The best order of 7 unequal ions in a linear harmonic trap

7 classical particles move on the x axis: 2 of kind A (charge q = 4, trap energy 2x²), 4 of kind B (charge q = 6, trap energy 3x²) and 1 of kind C (charge q = 9, trap energy 4.5x²). A pair at distance r adds qq′/r. Find the order in the ground state, and enclose its energy E₀.

Bounds, including the cost of other orders, are rounded outwards (lower ones down, upper ones up), and the closest rival's energy down and its slack up. Percentages come from the printed bounds.

Clusters first. Write each trap energy as kx²/2. The k total 41, so Lagrange's identity bounds the trap energy below by Σ_pairs kk′r²/82, and each pair can be minimized alone.
pair | number | energy | best r | minimum
AA | 1 | (8/41)r² + 16/r | 3.448 | 6.9601
AB | 8 | (12/41)r² + 24/r | 3.448 | 10.4402
AC | 2 | (18/41)r² + 36/r | 3.448 | 15.6603
BB | 6 | (18/41)r² + 36/r | 3.448 | 15.6603
BC | 4 | (27/41)r² + 54/r | 3.448 | 23.4904
So E₀ ≥ 309.72. The sum of a triple's three such pair energies has the minimum (certified as below) ABA 30.6922 (×4), ACA 41.5339 (×1), ABB 40.4743 (×12), ACB 54.1563 (×8), BBB 52.4175 (×4), BCB 69.0574 (×6). Each pair lies in 5 triples, and dividing the total by 5 gives E₀ ≥ 341.45. The 35 clusters of 4, divided by 10, give 366.78. The 21 clusters of 5, divided by 10, give 386.68.

In a fixed order each pair energy is convex in x′ − x, so it lies above its tangent at trial positions, a constant force qq′/r². The particles then decouple. With G the net force on one from the others, minimizing kx²/2 − Gx gives E ≥ E_trial − Σ (kx − G)²/(2k) for that whole order. Take ABBCBBA at −4.35, −2.89, −1.5, 0, 1.5, 2.89, 4.35. For each later particle, a row gives the distance, the pair energy and the force on that particle.
A₁ | 1.46, 16.43836, 11.259 | 2.85, 8.42105, 2.955 | 4.35, 8.27586, 1.902 | 5.85, 4.10256, 0.701 | 7.24, 3.31492, 0.458 | 8.7, 1.83908, 0.211
B₂ | 1.39, 25.89928, 18.633 | 2.89, 18.68512, 6.465 | 4.39, 8.20046, 1.868 | 5.78, 6.22837, 1.078 | 7.24, 3.31492, 0.458
B₃ | 1.5, 36, 24 | 3, 12, 4 | 4.39, 8.20046, 1.868 | 5.85, 4.10256, 0.701
C₄ | 1.5, 36, 24 | 2.89, 18.68512, 6.465 | 4.35, 8.27586, 1.902
B₅ | 1.39, 25.89928, 18.633 | 2.85, 8.42105, 2.955
B₆ | 1.46, 16.43836, 11.259
particle | G | kx | slack
A₁ | −17.486 | −17.4 | 0.000925
B₂ | −17.243 | −17.34 | 0.000784
B₃ | −8.981 | −9 | 3.01×10⁻⁵
C₄ | 0 | 0 | 0
B₅ | 8.981 | 9 | 3.01×10⁻⁵
B₆ | 17.243 | 17.34 | 0.000784
A₇ | 17.486 | 17.4 | 0.000925
The rows' pair energies sum to 42.39183 + 62.32815 + 60.30302 + 62.96098 + 34.32033 + 16.43836, and the trap adds 139.30260. The minimum for ABBCBBA is therefore in [418.0417, 418.0453].

trial for ABBCBBA | lower | upper | gap/E₀
equal spacing 1.5 from −4.5, matched to the equilibrium | 414.7 | 418.7 | 0.96%
equilibrium rounded to 0.1 | 417.87 | 418.09 | 0.053%
equilibrium rounded to 0.01 | 418.0417 | 418.0453 | 0.00086%
equilibrium rounded to 0.001 | 418.04460 | 418.04491 | 7.4×10⁻⁵%
Measured from the final upper bound, the cluster bounds leave 26%, 18%, 12% and 7.5%.

The closest rival, ABBBCBA, taken at −4.37, −2.91, −1.53, −0.24, 1.24, 2.85, 4.33, has the unbalanced forces 0.023, 0.087, −0.187, −0.042, 0.207, −0.032, −0.075, so it can't go below its energy less its slack, 418.517 − 0.007 = 418.51. Certifying all 54 orders (up to reflection) at their equilibria, in interval arithmetic, took 0.1 s. The table has the lowest 14 and the highest two.
rank | order | spacings | E, at least
1 | ABBCBBA | 1.46, 1.39, 1.50, 1.50, 1.39, 1.46 | 418.04488
2 | ABBBCBA | 1.46, 1.38, 1.29, 1.48, 1.61, 1.48 | 418.517
3 | AABCBBB | 1.26, 1.25, 1.51, 1.48, 1.35, 1.55 | 419.34
4 | AABBCBB | 1.26, 1.24, 1.30, 1.48, 1.56, 1.56 | 419.55
5 | ABBCBAB | 1.46, 1.39, 1.50, 1.49, 1.21, 1.35 | 419.57
6 | ABBBCAB | 1.46, 1.38, 1.29, 1.48, 1.41, 1.37 | 419.93
7 | AACBBBB | 1.28, 1.46, 1.49, 1.28, 1.34, 1.54 | 420.00
8 | ABACBBB | 1.45, 1.21, 1.33, 1.48, 1.35, 1.55 | 420.01
9 | ABBBBCA | 1.46, 1.37, 1.28, 1.27, 1.55, 1.72 | 420.04
10 | ABCBBAB | 1.48, 1.61, 1.48, 1.28, 1.19, 1.34 | 420.07
11 | ABBCABB | 1.46, 1.39, 1.49, 1.31, 1.18, 1.54 | 420.10
12 | ABABCBB | 1.45, 1.20, 1.13, 1.47, 1.56, 1.56 | 420.33
13 | ABBACBB | 1.46, 1.37, 1.13, 1.30, 1.56, 1.56 | 420.52
14 | ABCBABB | 1.48, 1.60, 1.47, 1.12, 1.16, 1.53 | 420.72
53 | BBAABBC | 1.52, 1.14, 0.94, 1.08, 1.29, 1.66 | 427.10
54 | BBBAABC | 1.53, 1.32, 1.08, 0.93, 1.11, 1.64 | 427.24
The first equilibrium's energy is at most 418.04489. So 418.04488 ≤ E₀ ≤ 418.04489, and the ground state is ABBCBBA. Any inequivalent order costs at least 0.47 more, about 0.11% of E₀.